H beside a point charge of −2 at a separation of 30, lowest π state: a lower bound from the local energy, built term by term

An electron moves around two fixed point charges on the z axis: A, of charge 1, at z = −15, and B, of charge −2, at z = 15. Its distances are a from A and b from B. E is the lowest level with angular momentum 1 about the z axis. In atomic units, without the constant Coulomb energy between A and B,
  H = −∇²/2 + V, with V = 2/b − 1/a.
A large variational calculation gives E ≈ −0.059143 (computed), and the continuum for this symmetry starts at 0. The task is to prove a lower bound without a basis set.

The configurations are |a − b| ≤ 30 ≤ a + b. Let c = (a² + b² − 900)/(2ab), the cosine of the angle between the directions to A and B. The lowest state is unique and has no nodes beyond those that its symmetry forces, so it is χ times a function of a and b, where χ = x + iy. As ∇²χ = 0, ∇²(χf) = χΔf, where Δf = ∇²f + 2∇χ·∇f/χ. Then
  |∇a|² = 1, |∇b|² = 1, ∇a·∇b = c, Δa = 4/a, Δb = 4/b.

The local energy of φ = χ exp(−S) is
  W = Hφ/φ = V + ΔS/2 − |∇S|²/2.
For any state ψ of this form, integration by parts gives ⟨ψ|H − W|ψ⟩ = ∫|∇ψ − ψ∇φ/φ|²/2 ≥ 0, so E ≥ inf W (Barta's inequality). Here S must be finite inside the region. It may have cusps, but no kink across a surface, which would add a delta function to W. W is concave in the coefficients of S, so optimizing them is a convex problem with one constraint for each configuration, and only a few constraints are active. Adding a multiple of f to S changes W at the rate Δf/2 − ∇S·∇f. It can raise the best bound by at most its coefficient times the sum of these rates, weighted by the active constraints' Lagrange multipliers. Limits are for ε → 0⁺. Where W diverges, the constraint is that its leading coefficient is not negative, and the rates are those of that coefficient. The rates use the printed coefficients. Multipliers and optimized values are only computed. The multipliers add up to 1, apart from those where W diverges, and negligible ones are left out. “Proved” means that W ≥ the bound, with its denominators cleared, was verified rigorously for all configurations by Bernstein subdivision. Proved bounds are rounded down, and the gaps and their percentages come from the bounds and E as printed.

Start with S = αa + βb, for which
  W = (2α − 1)/a + 2(β + 1)/b − α²/2 − β²/2 − αβc.
With β = −0.07 and α = 0.504, E ≥ −0.095 is proved, which leaves a gap of 0.036 to the computed E.
At the optimum, the active constraints are:
  (1) a = 1/ε, b = 1/ε + 30 (far away, on the axis, on the side of A): W → −α²/2 − αβ − β²/2, multiplier 0.6
  (2) a = 1.65, b = 28.35 (between A and B, on the side of A): W = −α²/2 + αβ − β²/2 + 40α/33 + 40β/567 − 3340/6237, multiplier 0.4
Constraint (2) lies on a = 15 + 0.5ℓ, b = 15 − 0.5ℓ for some ℓ, where
  W = −(α − β)²/2 + 2(2α − 1)/(30 + ℓ) + 4(β + 1)/(30 − ℓ).

Each new term comes from a scan of simple ones, with constants sized from the variational wave function. Every candidate in turn is added, with all the coefficients roughly optimized, and one is picked by how much of the gap it closes, with a penalty for a long Δf. The other candidates shown are sampled afterwards, favouring those that gain, but leaving out any that beat it or nearly tie. Pairs of the candidates shown are tried too, though some may be skipped. A pair is kept only if it looks clearly better than those tried that include the term picked and have no tiny coefficient. The search also tries dropping a term that it added earlier, or changing any constant in it. These tries are reported only when they are adopted.

Round 1. About 45 candidates are tried for a term γf, including these:
  f = (a − b)²/(500 + (a − b)²), Δf = 1000(450000 − 5200a² + 10400ab − 5200b² − a⁴ + 4a³b − 6a²b² + 4ab³ − b⁴)/(ab(500 + a² − 2ab + b²)³).
  f = ln(20 + a), Δf = 4/(a(20 + a)) − 1/(20 + a)².
  f = (a − b)², Δf = 20 − 8a/b − 8b/a − 4c.
  f = a², Δf = 10. It makes ε²W → −2γ² at a = 1/ε + 30, b = 1/ε, so γ = 0.
  f = a/(30 + b), Δf = 4/(a(30 + b)) − 4a/(b(30 + b)²) − 2c/(30 + b)² + 2a/(30 + b)³.
With all the coefficients optimized again:
  f | rates at (1), (2) | weighted sum | best γ | bound
  (a − b)²/(500 + (a − b)²) | 0, −0.0017 | −0.00068 | −1.1 | −0.0934
  ln(20 + a) | 0, 0.028 | 0.011 | 3.0 | −0.0629
  (a − b)² | 0, 4.3 | 1.7 | 0.00050 | −0.0934
  a/(30 + b) | 0, 0.011 | 0.0044 | 8.5 | −0.0599
Keep a/(30 + b), so that S = αa + βb + γa/(30 + b).
With γ = 8.54, β = −0.0118 and α = 0.358, E ≥ −0.05995 is proved, which leaves a gap of 0.00081.
At the optimum, the active constraints are:
  (1) a = 1.77, b = 31.77 (on the axis, on the side of A): multiplier 0.37
  (2) a = 11, b = 19 (between A and B, on the side of A): multiplier 0.36
  (3) a = 1/ε, b = 1/ε + 30 (far away, on the axis, on the side of A): W → −α²/2 − αβ − β²/2, multiplier 0.27
Constraint (1) lies on a = b − 30, where
  W = 2(β + 1)/b + 2γ/((30 + b)(b − 30)) − 2γ(b − 30)/(b(30 + b)²) − γ/(30 + b)² + γ(b − 30)/(30 + b)³ + (2α − 1)/(b − 30) − (α + β + γ/(30 + b) − γ(b − 30)/(30 + b)²)²/2.

Round 2. About 40 candidates are tried for a term δf, including these:
  f = ln(500 + ab), Δf = 4a/(b(500 + ab)) + 4b/(a(500 + ab)) + 2c/(500 + ab) − a²/(500 + ab)² − b²/(500 + ab)² − 2abc/(500 + ab)².
  f = b²/(1000 + b²), Δf = 10/(1000 + b²) − 18b²/(1000 + b²)² + 8b⁴/(1000 + b²)³.
  f = ln(10 + a + b), Δf = 4/(a(10 + a + b)) + 4/(b(10 + a + b)) − 2(1 + c)/(10 + a + b)².
  f = ln(30 + b), Δf = 4/(b(30 + b)) − 1/(30 + b)².
  f = ln(200 + ab), Δf = 4a/(b(200 + ab)) + 4b/(a(200 + ab)) + 2c/(200 + ab) − a²/(200 + ab)² − b²/(200 + ab)² − 2abc/(200 + ab)².
  f = ln(2000 + (a − b)²), Δf = 8(a − b)/(a(2000 + (a − b)²)) − 8(a − b)/(b(2000 + (a − b)²)) + 4(1 − c)/(2000 + (a − b)²) + 8(a − b)²(c − 1)/(2000 + (a − b)²)².
With all the coefficients optimized again:
  f | rates at (1), (2), (3) | weighted sum | best δ | bound
  ln(500 + ab) | 0.036, −0.0015, 0 | 0.013 | 0.071 | −0.05939
  b²/(1000 + b²) | −0.0068, 0.014, 0 | 0.0025 | 0.24 | −0.05937
  ln(10 + a + b) | 0.0043, 0.0072, 0 | 0.0042 | 0.17 | −0.05940
  ln(30 + b) | −0.0069, 0.014, 0 | 0.0025 | 0.30 | −0.05935
  ln(200 + ab) | 0.073, −0.0028, 0 | 0.026 | 0.032 | −0.05946
  ln(2000 + (a − b)²) | −0.022, 0.010, 0 | −0.0045 | −0.20 | −0.05938
Keep ln(30 + b), so that S = αa + βb + γa/(30 + b) + δ ln(30 + b).
With δ = 0.3, γ = 8.3, β = −0.0177 and α = 0.3622, E ≥ −0.05936 is proved, which leaves a gap of 0.00022.
At the optimum, the active constraints are:
  (1) a = 3.93, b = 30.56 (on the side of A): multiplier 0.95
  (2) a = 7.5, b = 22.5 (between A and B, on the side of A): multiplier 0.03
  (3) a = 1/ε, b = 1/ε + 30 (far away, on the axis, on the side of A): W → −α²/2 − αβ − β²/2, multiplier 0.02

Round 3. About 30 candidates are tried for a term ηf, including these:
  f = ln(40 + a − b), Δf = 4/(a(40 + a − b)) − 4/(b(40 + a − b)) + 2(c − 1)/(40 + a − b)².
  f = ab/(10 + a + b), Δf = 4a/(b(10 + a + b)) + 4b/(a(10 + a + b)) + 2c/(10 + a + b) − 2a(3 + c)/(10 + a + b)² − 2b(3 + c)/(10 + a + b)² + 4ab(1 + c)/(10 + a + b)³.
  f = ln(a + b), Δf = 4/(a(a + b)) + 4/(b(a + b)) − 2(1 + c)/(a + b)².
  f = ln(100 + a²), Δf = 10/(100 + a²) − 4a²/(100 + a²)².
  f = ab/(a + b), Δf = −4(450ab − a⁴ − a³b − ab³ − b⁴)/(ab(a + b)³).
With all the coefficients optimized again:
  f | rates at (1), (2), (3) | weighted sum | best η | bound
  ln(40 + a − b) | −0.0022, −0.040, 0 | −0.0033 | −0.016 | −0.059334
  ab/(10 + a + b) | −0.0047, −0.10, −0.17 | −0.011 | −0.0049 | −0.059314
  ln(a + b) | −0.0011, 0.012, 0 | −0.00069 | −0.19 | −0.059254
  ln(100 + a²) | 0.0073, −0.026, 0 | 0.0062 | 0.010 | −0.059304
  ab/(a + b) | −0.011, −0.16, −0.17 | −0.019 | −0.0032 | −0.059307
Keep ln(a + b), so that S = αa + βb + γa/(30 + b) + δ ln(30 + b) + η ln(a + b).
With η = −0.2, δ = 0.8, γ = 8.57, β = −0.0197 and α = 0.36384, E ≥ −0.059257 is proved, which leaves a gap of 0.00011.
At the optimum, the active constraints are:
  (1) a = 5.07, b = 30.76 (on the side of A): multiplier 0.95
  (2) a = 7, b = 23 (between A and B, on the side of A): multiplier 0.04
  (3) a = 1/ε, b = 1/ε + 30 (far away, on the axis, on the side of A): W → −α²/2 − αβ − β²/2, multiplier 0.01
  (4) a = ε, b = 30 + ε (at A): εW → 2α + γ/30 + η/15 − 1, multiplier 0.055

Round 4. About 20 candidates are tried for a term ζf, including these:
  f = (a − b)⁵, Δf = 20(a − b)⁴/a − 20(a − b)⁴/b + 40(1 − c)(a − b)³.
  f = ln(2 + a), Δf = 4/(a(2 + a)) − 1/(2 + a)².
  f = b/(2 + a), Δf = 4/(b(2 + a)) − 4b/(a(2 + a)²) − 2c/(2 + a)² + 2b/(2 + a)³.
  f = a². It makes ε²W → −2ζ² at a = 1/ε + 30, b = 1/ε, so ζ = 0.
  f = ab/(50 + ab), Δf = −50(45000 − 250a² − 900ab − 250b² − a³b − ab³)/(ab(50 + ab)³).
  f = ln(30 + a²), Δf = 10/(30 + a²) − 4a²/(30 + a²)².
With all the coefficients optimized again:
  f | rates at (1), (2), (3), (4) | weighted sum | best ζ | bound
  (a − b)⁵ | −420000, −460000, 0, 8100000 | 28000 | 0.00000000012 | −0.059251
  ln(2 + a) | −0.024, −0.036, 0, 1 | 0.031 | 0.0030 | −0.059222
  b/(2 + a) | 0.14, 0.19, 0, −15 | −0.68 | −0.00019 | −0.059221
  ab/(50 + ab) | −0.0095, −0.0043, 0, 1.2 | 0.057 | 0.0050 | −0.059216
  ln(30 + a²) | −0.017, −0.050, 0, 0 | −0.018 | −0.0075 | −0.059200
Keep ln(30 + a²), so that S = αa + βb + γa/(30 + b) + δ ln(30 + b) + η ln(a + b) + ζ ln(30 + a²).
With ζ = −0.007, η = −0.4, δ = 1.55, γ = 9.1, β = −0.02571 and α = 0.36197, E ≥ −0.059202 is proved, which leaves a gap of 0.000059.
At the optimum, the active constraints are:
  (1) a = 5.7, b = 31.7 (on the side of A): multiplier 0.55
  (2) a = 3.62, b = 31.16 (on the side of A): multiplier 0.31
  (3) a = 1.75, b = 28.25 (between A and B, on the side of A): multiplier 0.11
  (4) a = 10, b = 20 (between A and B, on the side of A): multiplier 0.03

Round 5. About 17 candidates are tried for a term κf, including these:
  f = b/(5 + a), Δf = 4/(b(5 + a)) − 4b/(a(5 + a)²) − 2c/(5 + a)² + 2b/(5 + a)³.
  f = a². It makes ε²W → −2κ² at a = 1/ε + 30, b = 1/ε, so κ = 0.
  f = ln(200 + ab).
  f = (a − b)⁴, Δf = 16(a − b)³/a − 16(a − b)³/b + 24(1 − c)(a − b)².
  f = ln(100 + a²).
  f = ln(2 + a).
With all the coefficients optimized again:
  f | rates at (1), (2), (3), (4) | weighted sum | best κ | bound
  b/(5 + a) | 0.051, 0.0059, −0.18, 0.089 | 0.013 | 0.0015 | −0.059184
  ln(200 + ab) | −0.016, 0.00075, 0.065, −0.0047 | −0.0016 | −0.011 | −0.059185
  (a − b)⁴ | 7600, −7900, 15000, 6600 | 3600 | 0.0000000075 | −0.059181
  ln(100 + a²) | −0.0080, 0.011, 0.030, −0.037 | 0.0012 | 0.011 | −0.059190
  ln(2 + a) | −0.026, −0.0048, 0.13, −0.035 | −0.0025 | −0.0039 | −0.059191
Keep (a − b)⁴, so that S = αa + βb + γa/(30 + b) + δ ln(30 + b) + η ln(a + b) + ζ ln(30 + a²) + κ(a − b)⁴.
With κ = 0.000000008, ζ = −0.006, η = −0.32, δ = 1.35, γ = 8.67, β = −0.02583 and α = 0.36718, E ≥ −0.059183 is proved, which leaves a gap of 0.000040.

In all, S = 0.36718a − 0.02583b + 8.67a/(30 + b) + 1.35 ln(30 + b) − 0.32 ln(a + b) − 0.006 ln(30 + a²) + 0.000000008(a − b)⁴
gives E ≥ −0.059183. The gap is 0.11% of the first one, and 0.068% of the binding energy. Optimized, all the terms give −0.059181, and leaving out one that was added earlier would give:
  without a/(30 + b): −0.05987
  without ln(30 + b): −0.05938
  without ln(a + b): −0.059305
  without ln(30 + a²): −0.059251